A lower bound worked in full for aminoborane (H₂BNH₂) with its H1–B–N–H3 dihedral at 90°, (4e, 4o)

The model geometry is planar C2v, with these bond lengths in Å: B–N 1.39; B–H1, B–H2 1.21; N–H3, N–H4 1.01. Angles: H1–B–N 119°, H3–N–B 123°. From there the two halves turn rigidly about B–N, until the dihedral H1–B–N–H3 is 90°. H is the Coulomb Hamiltonian of 4 electrons in the 4 natural orbitals of a ¹A CASSCF/def2-SVP solution, with 6 inner orbitals (4 a, 2 b) kept full.

Orbitals (C2 labels; main atomic weights; outer means beyond the valence shells):
1 (a): σ(B–N); N 2p 47%, B 2p 27%
2 (b): N 2p
3 (b): outer N p
4 (a): σ*(B–N); B 2p 33%, B 2s 24%, N 2p 18%, non-valence 12%

With E_pq = Σ_σ a†_pσ a_qσ, and leaving out the constant energy of the nuclei and inner orbitals, H = Σ h_pq E_pq + ½ Σ (pq|rs)(E_pq E_rs − δ_qr E_ps). The integrals below, rounded to whole millihartrees (mEh), define this finite model, whose lower bounds say nothing about the continuum. Those not related to them by permutation symmetry are zero.
h₁₁ = −2564, h₂₂ = −2079, h₃₃ = −1063, h₄₄ = −1316, h₁₄ = 399, h₂₃ = 452
(11|11) = 747, (22|22) = 616, (33|33) = 526, (44|44) = 718, (11|22) = 559, (11|33) = 518, (11|44) = 706, (22|33) = 552, (22|44) = 549, (33|44) = 528
(12|12) = 52, (13|13) = 21, (14|14) = 167, (23|23) = 136, (24|24) = 24, (34|34) = 46
(11|14) = −135, (11|23) = −146, (12|13) = −15, (12|24) = −19, (12|34) = 44, (13|24) = 22, (13|34) = −14, (14|22) = −142, (14|23) = 106, (14|33) = −130, (14|44) = −143, (22|23) = −173, (23|33) = −160, (23|44) = −160, (24|34) = −17

Enclose its lowest singlet energy E by a trial state and a certificate short enough to check.

Energy bounds are rounded outwards (lower ones down, upper ones up), and floors on eigenvalues and the certificate's constant are rounded down. Gaps come from the printed energies.

The determinant Φ with occupations |2200⟩ has E₀ = 2h₁₁ + 2h₂₂ + (11|11) + (22|22) + 4(11|22) − 2(12|12) = −5791. These orthogonal functions have its spin:
E₃₂E₄₁Φ, with squared norm 4 and coupling to Φ −2(13|24) + 4(14|23) = 380
E₄₁²Φ/2, with coupling to Φ (14|14) = 167, lies −2h₁₁ + 2h₄₄ − (11|11) + (44|44) − 4(11|22) + 4(22|44) + 2(12|12) − 2(24|24) = 2483 above it
E₃₂²Φ/2, with coupling to Φ (23|23) = 136
On Φ and these, H − E₀ has the lower triangle [0; 380, 9650; 167, 336, 2483; 136, 336, 0, 1840]. The coefficients 1, −0.03, −0.06, −0.07 give E ≤ −5791 − 32.6194/1.0121 ≤ −5823.22. Full CI, which is numerically exact, gives E ≤ −5825.124, so the correlation energy E₀ − E is 34.124 mEh.

On 4 electrons, H is a sum over pairs of K = (h + h′)/3 + v, where h and h′ act on the pair's two electrons and v is their repulsion. A singlet has on average 3 singlet and 3 triplet pairs. Each costs at least K's lowest eigenvalue for its spin (the D condition). The normalized pair 11 has 2×(−2564)/3 + 747 = −962.3, and 12 has (−2564 − 2079)/3 + 559 ± 52. Here are K's blocks, as rounded lower triangles, each with a floor on its eigenvalues that was proved by exact elimination.
Singlet 11, 14, 22, 23, 33, 44: [−962.3; −2.8, −420.3; 52.0, −26.9, −770.0; −21.2, 66.0, −31.6, −359.3; 21.0, −19.8, 136.0, −13.2, −182.7; 167.0, −14.1, 24.0, −24.0, 46.0, −159.3] ≥ −1005.4
Singlet 12, 13, 24, 34: [−936.7; −10.3, −670.0; −28.0, 150.0, −558.7; 128.0, −11.0, −26.3, −219.0] ≥ −960.2
Triplet 12, 13, 24, 34: [−1040.7; 19.7, −712.0; −10.0, −62.0, −606.7; −84.0, −17.0, 7.7, −311.0] ≥ −1051.3
Triplet 14, 23: [−754.3; 22.0, −631.3] ≥ −758.2
So E ≥ −3×1005.4 − 3×1051.3 = −6170.1, a gap of 1011% of the correlation energy.

Holes give the Q condition. The full shell has the Fock elements F₁₁ = −2564 + 747 + 2×559 − 52 + 2×518 − 21 + 2×706 − 167 = 1509, F₂₂ = −2079 + 616 + 2×559 − 52 + 2×552 − 136 + 2×549 − 24 = 1645, F₃₃ = −1063 + 526 + 2×518 − 21 + 2×552 − 136 + 2×528 − 46 = 2456, F₄₄ = −1316 + 718 + 2×706 − 167 + 2×549 − 24 + 2×528 − 46 = 2731, F₁₄ = −390 and F₂₃ = −461, and the energy tr(h + F) = 1319. Its 4 holes have −F for h and the same repulsion, and form 3 singlet and 3 triplet pairs.
Singlet 11, 14, 22, 23, 33, 44: [−259.0; −7.1, −540.3; 52.0, −26.9, −480.7; −21.2, 66.0, −27.3, −679.0; 21.0, −19.8, 136.0, −9.0, −1111.3; 167.0, −18.4, 24.0, −24.0, 46.0, −1102.7] ≥ −1175.5
Singlet 12, 13, 24, 34: [−440.3; −7.3, −782.7; −31.0, 150.0, −885.7; 128.0, −14.0, −23.3, −1155.0] ≥ −1178.4
Triplet 12, 13, 24, 34: [−544.3; 22.7, −824.7; −7.0, −62.0, −933.7; −84.0, −14.0, 10.7, −1247.0] ≥ −1257.5
Triplet 14, 23: [−874.3; 22.0, −951.0] ≥ −956.9
So E ≥ 1319 − 3×1178.4 − 3×1257.5 = −5988.7, a gap of 479%.

Subtracting squares first does better. Let γ_pq = ⟨E_pq⟩ and Γ_pq,rs = Σ_στ ⟨a†_pσ a†_qτ a_sτ a_rσ⟩ = Γ_qp,sr = Γ_rs,pq in a real state, so that ⟨H⟩ = Σ h_pq γ_pq + ½ Σ (pr|qs) Γ_pq,rs. ‖B‖² is ⟨B†B⟩ summed over any spin components, P†_pq = a†_p↑a†_q↓ + a†_q↑a†_p↓ (one term if p = q), and σ_pq = a†_p σ a_q with Pauli's matrices.
s₁ = ‖E₁₂ + 0.77E₄₃ − 0.18E₁₃ − 0.12E₂₄‖² = γ₂₂ + 0.6253γ₃₃ + 0.0144γ₄₄ − 0.36γ₂₃ + Γ₁₂,₂₁ + 0.0324Γ₁₃,₃₁ + 0.0144Γ₂₄,₄₂ + 0.5929Γ₃₄,₄₃ − 0.36Γ₁₂,₃₁ + 1.54Γ₁₃,₂₄ − 0.2772Γ₁₃,₃₄ − 0.24Γ₁₄,₂₂ + 0.0432Γ₁₄,₃₂ − 0.1848Γ₂₃,₄₄
s₂ = ‖P†₂₂ + 0.23P†₁₁ + 0.07P†₃₃ + 0.05P†₄₄‖² = 1.0603 − 0.0529γ₁₁ − γ₂₂ − 0.0049γ₃₃ − 0.0025γ₄₄ + 0.02645Γ₁₁,₁₁ + 0.5Γ₂₂,₂₂ + 0.00245Γ₃₃,₃₃ + 0.00125Γ₄₄,₄₄ + 0.23Γ₁₁,₂₂ + 0.0161Γ₁₁,₃₃ + 0.0115Γ₁₁,₄₄ + 0.07Γ₂₂,₃₃ + 0.05Γ₂₂,₄₄ + 0.0035Γ₃₃,₄₄
s₃ = ‖E₁₄ + 0.68E₂₃ + 0.12E₃₂ + 0.12E₄₁‖² = 0.0144γ₁₁ + 0.0144γ₂₂ + 0.4624γ₃₃ + γ₄₄ + 1.0144Γ₁₄,₄₁ + 0.4768Γ₂₃,₃₂ + 0.24Γ₁₁,₄₄ + 0.4032Γ₁₂,₄₃ + 1.3888Γ₁₃,₄₂ + 0.1632Γ₂₂,₃₃
s₄ = ‖P†₁₁ − 0.24P†₂₂ + 0.06P†₄₄ + 0.02P†₃₃‖² = 1.0616 − γ₁₁ − 0.0576γ₂₂ − 0.0004γ₃₃ − 0.0036γ₄₄ + 0.5Γ₁₁,₁₁ + 0.0288Γ₂₂,₂₂ + 0.0002Γ₃₃,₃₃ + 0.0018Γ₄₄,₄₄ − 0.24Γ₁₁,₂₂ + 0.02Γ₁₁,₃₃ + 0.06Γ₁₁,₄₄ − 0.0048Γ₂₂,₃₃ − 0.0144Γ₂₂,₄₄ + 0.0012Γ₃₃,₄₄
s₅ = ‖E₂₄ + 0.9E₁₃ − 0.18E₂₁‖² = 0.0324γ₁₁ + 0.81γ₃₃ + γ₄₄ − 0.36γ₁₄ + 0.0324Γ₁₂,₂₁ + 0.81Γ₁₃,₃₁ + Γ₂₄,₄₂ − 0.324Γ₁₁,₂₃ − 0.36Γ₁₂,₂₄ + 1.8Γ₁₄,₃₂
s₆ = ‖E₁₃ + 0.2E₁₂ + 0.1E₂₄ − 0.02E₄₃‖² = 0.04γ₂₂ + 1.0004γ₃₃ + 0.01γ₄₄ + 0.4γ₂₃ + 0.04Γ₁₂,₂₁ + Γ₁₃,₃₁ + 0.01Γ₂₄,₄₂ + 0.0004Γ₃₄,₄₃ + 0.4Γ₁₂,₃₁ − 0.008Γ₁₃,₂₄ − 0.04Γ₁₃,₃₄ + 0.04Γ₁₄,₂₂ + 0.2Γ₁₄,₃₂ − 0.004Γ₂₃,₄₄
s₇ = ‖P†₂₂ − 0.37P†₂₃ + 0.06P†₃₃‖² = 1.2774 − 1.1369γ₂₂ − 0.1405γ₃₃ + 0.7844γ₂₃ + 0.5Γ₂₂,₂₂ + 0.1369Γ₂₃,₂₃ + 0.1369Γ₂₃,₃₂ + 0.0018Γ₃₃,₃₃ − 0.74Γ₂₂,₂₃ + 0.06Γ₂₂,₃₃ − 0.0444Γ₂₃,₃₃
s₈ = ‖σ₁₄ + 0.3σ₂₃ − 0.08σ₄₁ − 0.05σ₃₂‖² = 0.0192γ₁₁ + 0.0075γ₂₂ + 0.27γ₃₃ + 3γ₄₄ − 2.0128Γ₁₄,₁₄ − 1.0064Γ₁₄,₄₁ − 0.185Γ₂₃,₂₃ − 0.0925Γ₂₃,₃₂ + 0.48Γ₁₁,₄₄ + 0.296Γ₁₂,₃₄ + 0.148Γ₁₂,₄₃ − 1.216Γ₁₃,₂₄ − 0.608Γ₁₃,₄₂ + 0.09Γ₂₂,₃₃
s₉ = ‖E₂₃ − 0.68E₁₄ + 0.03E₄₁ + 0.01E₃₂‖² = 0.0009γ₁₁ + 0.0001γ₂₂ + γ₃₃ + 0.4624γ₄₄ + 0.4633Γ₁₄,₄₁ + 1.0001Γ₂₃,₃₂ − 0.0408Γ₁₁,₄₄ + 0.0464Γ₁₂,₄₃ − 1.3594Γ₁₃,₄₂ + 0.02Γ₂₂,₃₃

In ⟨H⟩ − 159s₁ − 303s₂ − 431s₃ − 79s₄ − 83.8s₅ − 61s₆ − 65.6s₇ − 110s₈ − 199s₉, these coefficients change:
constant: −1.0603×303 − 1.0616×79 − 1.2774×65.6 ≥ −488.94
γ₁₁: −2564 + 0.0529×303 − 0.0144×431 + 79 − 0.0324×83.8 − 0.0192×110 − 0.0009×199 ≈ −2480.18
γ₂₂: −2079 − 159 + 303 − 0.0144×431 + 0.0576×79 − 0.04×61 + 1.1369×65.6 − 0.0075×110 − 0.0001×199 ≈ −1865.36
γ₃₃: −1063 − 0.6253×159 + 0.0049×303 − 0.4624×431 + 0.0004×79 − 0.81×83.8 − 1.0004×61 + 0.1405×65.6 − 0.27×110 − 199 ≈ −1708.59
γ₄₄: −1316 − 0.0144×159 + 0.0025×303 − 431 + 0.0036×79 − 83.8 − 0.01×61 − 3×110 − 0.4624×199 ≈ −2254.68
γ₁₄: 798 + 0.36×83.8 ≈ 828.17
γ₂₃: 904 + 0.36×159 − 0.4×61 − 0.7844×65.6 ≈ 885.38
Γ₁₁,₁₁: 373.5 − 0.02645×303 − 0.5×79 ≈ 325.99
Γ₁₂,₂₁: 52 − 159 − 0.0324×83.8 − 0.04×61 ≈ −112.16
Γ₁₃,₃₁: 21 − 0.0324×159 − 0.81×83.8 − 61 ≈ −113.03
Γ₁₄,₁₄: 706 + 2.0128×110 ≈ 927.41
Γ₁₄,₄₁: 167 − 1.0144×431 + 1.0064×110 − 0.4633×199 ≈ −251.7
Γ₂₂,₂₂: 308 − 0.5×303 − 0.0288×79 − 0.5×65.6 ≈ 121.42
Γ₂₃,₂₃: 552 − 0.1369×65.6 + 0.185×110 ≈ 563.37
Γ₂₃,₃₂: 136 − 0.4768×431 − 0.1369×65.6 + 0.0925×110 − 1.0001×199 ≈ −267.33
Γ₂₄,₄₂: 24 − 0.0144×159 − 83.8 − 0.01×61 ≈ −62.7
Γ₃₃,₃₃: 263 − 0.00245×303 − 0.0002×79 − 0.0018×65.6 ≈ 262.12
Γ₃₄,₄₃: 46 − 0.5929×159 − 0.0004×61 ≈ −48.3
Γ₄₄,₄₄: 359 − 0.00125×303 − 0.0018×79 ≈ 358.48
Γ₁₁,₂₂: 52 − 0.23×303 + 0.24×79 = 1.27
Γ₁₁,₂₃: −30 + 0.324×83.8 ≈ −2.85
Γ₁₁,₃₃: 21 − 0.0161×303 − 0.02×79 ≈ 14.54
Γ₁₁,₄₄: 167 − 0.0115×303 − 0.24×431 − 0.06×79 − 0.48×110 + 0.0408×199 ≈ 10.65
Γ₁₂,₂₄: −38 + 0.36×83.8 ≈ −7.83
Γ₁₂,₃₁: −30 + 0.36×159 − 0.4×61 = 2.84
Γ₁₂,₃₄: 44 − 0.296×110 = 11.44
Γ₁₂,₄₃: 212 − 0.4032×431 − 0.148×110 − 0.0464×199 ≈ 12.71
Γ₁₃,₂₄: 88 − 1.54×159 + 0.008×61 + 1.216×110 ≈ −22.61
Γ₁₃,₃₄: −28 + 0.2772×159 + 0.04×61 ≈ 18.51
Γ₁₃,₄₂: 212 − 1.3888×431 + 0.608×110 + 1.3594×199 ≈ −49.17
Γ₁₄,₂₂: −38 + 0.24×159 − 0.04×61 = −2.28
Γ₁₄,₃₂: 44 − 0.0432×159 − 1.8×83.8 − 0.2×61 ≈ −125.91
Γ₂₂,₂₃: −346 + 0.74×65.6 ≈ −297.46
Γ₂₂,₃₃: 136 − 0.07×303 − 0.1632×431 + 0.0048×79 − 0.06×65.6 − 0.09×110 − 0.02×199 ≈ 27.01
Γ₂₂,₄₄: 24 − 0.05×303 + 0.0144×79 ≈ 9.99
Γ₂₃,₃₃: −320 + 0.0444×65.6 ≈ −317.09
Γ₂₃,₄₄: −34 + 0.1848×159 + 0.004×61 ≈ −4.37
Γ₃₃,₄₄: 46 − 0.0035×303 − 0.0012×79 ≈ 44.84
Sharing each, unrounded, among its equal moments gives new integrals, and a new K.
Singlet 11, 14, 22, 23, 33, 44: [−1001.48; 4.28, −902.58; 1.27, −1.61, −1000.72; −2.01, −18.95, −1.65, −895.27; 14.54, −19.80, 27.01, −15.53, −614.81; 10.65, −7.03, 9.99, −3.09, 44.84, −786.16] ≥ −1002.84
Singlet 12, 13, 24, 34: [−1001.67; 2.98, −991.29; −7.89, −35.89, −887.04; 12.07, 17.29, −29.44, −841.38] ≥ −1002.87
Triplet 12, 13, 24, 34: [−777.36; 0.14, −765.23; 0.06, 13.28, −761.65; −0.63, 1.23, 4.56, −744.79] ≥ −777.38
Triplet 14, 23: [−399.18; 106.95, −360.62] ≥ −488.58
So E ≥ −488.94 − 3×1002.87 − 3×777.38 = −5829.69, a gap of 13%, and with the short trial state −5829.69 ≤ E ≤ −5823.22.

What each square buys, with the weights optimized afresh each time:
square | E ≥ with those up to it | E ≥ with all but it
s₁ | −6103 | −6069
s₂ | −5958.9 | −5976.5
s₃ | −5898.0 | −5913.7
s₄ | −5848.2 | −5847.9
s₅ | −5844.1 | −5840.3
s₆ | −5842.3 | −5842.7
s₇ | −5835.5 | −5839.8
s₈ | −5833.8 | −5835.4
s₉ | −5829.5 | −5833.8

A semidefinite program over all squares of aa, a†a† and a†a (DQG) certifies −5825.506 (a gap of 1.1%, in 0.07 s). Adding T1 and T2′, the sums of two squares of cubic operators whose three-electron terms cancel, gives −5825.162 (a gap of 0.11%, in 0.2 s).